Four bosons in a triple well, in one dimension

Four bosons (ħ = m = 1) move in the continuum on the whole line, in the potential v(x) = −4.5/cosh²((x + 3)/0.75) − 4/cosh²(x/0.75) − 4/cosh²((x − 3)/0.75). They have the Rydberg-dressed repulsion w(r) = 1/[1 + (r/2)⁶]. E is the lowest level, and E′ the second level.

Bounds, including those on v and orbital energies, are rounded outwards (lower ones down, upper ones up). Gaps come from the printed numbers.

Cutting the line at ±8 with Neumann conditions can only lower E, and v ≥ −0.001 outside. With one, two, three or four particles out there, their repulsion dropped and the rest bounded as below, the energy is at least −7.673 − 0.001 = −7.674, −5.432 − 2 × 0.001 = −5.434, −2.909 − 3 × 0.001 = −2.912 or −4 × 0.001 = −0.004. So a lower bound for |x| < 8 holds on the whole line, up to −7.674.

Inside the cuts, orbitals 1 to 5 have energies of at least −2.909, −2.552, −2.501, −0.729, −0.501. Dropping w gives E ≥ −4 × 2.909 = −11.636.

A preliminary trial state gives E ≤ −9.44. Bazley's inequality w ≥ P[P(w + c)⁻¹P]⁻¹P − c holds for any projection P and shift c > 0. If P keeps the orbital products with energy under the cutoff −9.44 + 6c, all others stay at or above −9.44, and a finite matrix gives the bound. Projected singly, the pairs in the orbitals (1,1,1,1), even or odd under exchange, would trade means for harmonic means:
pair | number | ⟨w⟩ | 1/⟨1/(w + 0.02)⟩ − 0.02
(1,1) even | 6 | 0.981 | 0.927
First order is about −11.636 + 6 × 0.981 ≈ −5.750. The cutoff −9.32 keeps 16 states and gives −9.700. The best trial state's main configurations in the first eight orbitals have these uncertified weights.
orbitals | energy | in that matrix's lowest state | in the best trial state
(1,1,2,2) | −2 × 2.909 − 2 × 2.552 = −10.922 | 0.4802 | 0.5072
(1,1,3,3) | −2 × 2.909 − 2 × 2.501 = −10.820 | 0.4301 | 0.3889
(1,1,2,3) | −2 × 2.909 − 2.552 − 2.501 = −10.871 | 0.0633 | 0.0747
(1,1,1,3) | −3 × 2.909 − 2.501 = −11.228 | 0.0064 | 0.0087
(1,1,1,2) | −3 × 2.909 − 2.552 = −11.279 | 0.0048 | 0.0069
(1,1,3,4) | −2 × 2.909 − 2.501 − 0.729 = −9.048 | left out | 0.0026
(1,1,2,5) | −2 × 2.909 − 2.552 − 0.501 = −8.871 | left out | 0.0019
all others | – | 0.0152 | 0.0091

Rayleigh–Ritz with walls at ±8 gives upper bounds, and gaps are relative to w's effect, 2.18.
c | cutoff | Neumann states | lower | upper | gap | time
0.02 | −9.32 | 16 | −9.70 | −9.42 | 13% | 20 ms
0.2 | −8.24 | 39 | −9.502 | −9.444 | 2.7% | 30 ms
0.5 | −6.44 | 120 | −9.464 | −9.449 | 0.69% | 40 ms
1 | −3.44 | 502 | −9.4540 | −9.4519 | 0.096% | 0.13 s
1.5 | −0.44 | 1476 | −9.45275 | −9.45222 | 0.024% | 1.0 s
So −9.45275 ≤ E ≤ −9.45222. Removing particles in turn leaves three particles in [−7.67206, −7.67186], costing 1.78016 to 1.78089, then two particles in [−5.43193, −5.43191], costing 2.23993 to 2.24015, then one particle in [−2.90869, −2.90868], costing 2.52322 to 2.52325.

The same method encloses the other states.
state | bound without w (inside the cuts) | main orbitals and weight | lower | upper | minus E
second level | −11.279 | (1,2,2,2), 43% | −9.0787 | −9.0767 | [0.37352, 0.37605]
third level | −11.228 | (1,3,3,3), 39% | −8.9337 | −8.9315 | [0.51852, 0.52125]

Other repulsions give:
w | E | E′ − E
0.1/[1 + (r/2)⁶] | [−11.05224, −11.05220] | [0.08903, 0.08911]
0.25/[1 + (r/2)⁶] | [−10.55211, −10.55188] | [0.07021, 0.07063]
0.5/[1 + (r/2)⁶] | [−10.16367, −10.16276] | [0.28983, 0.29106]
1.5/[1 + (r/2)⁶] | [−8.7595, −8.7569] | [0.3716, 0.3831]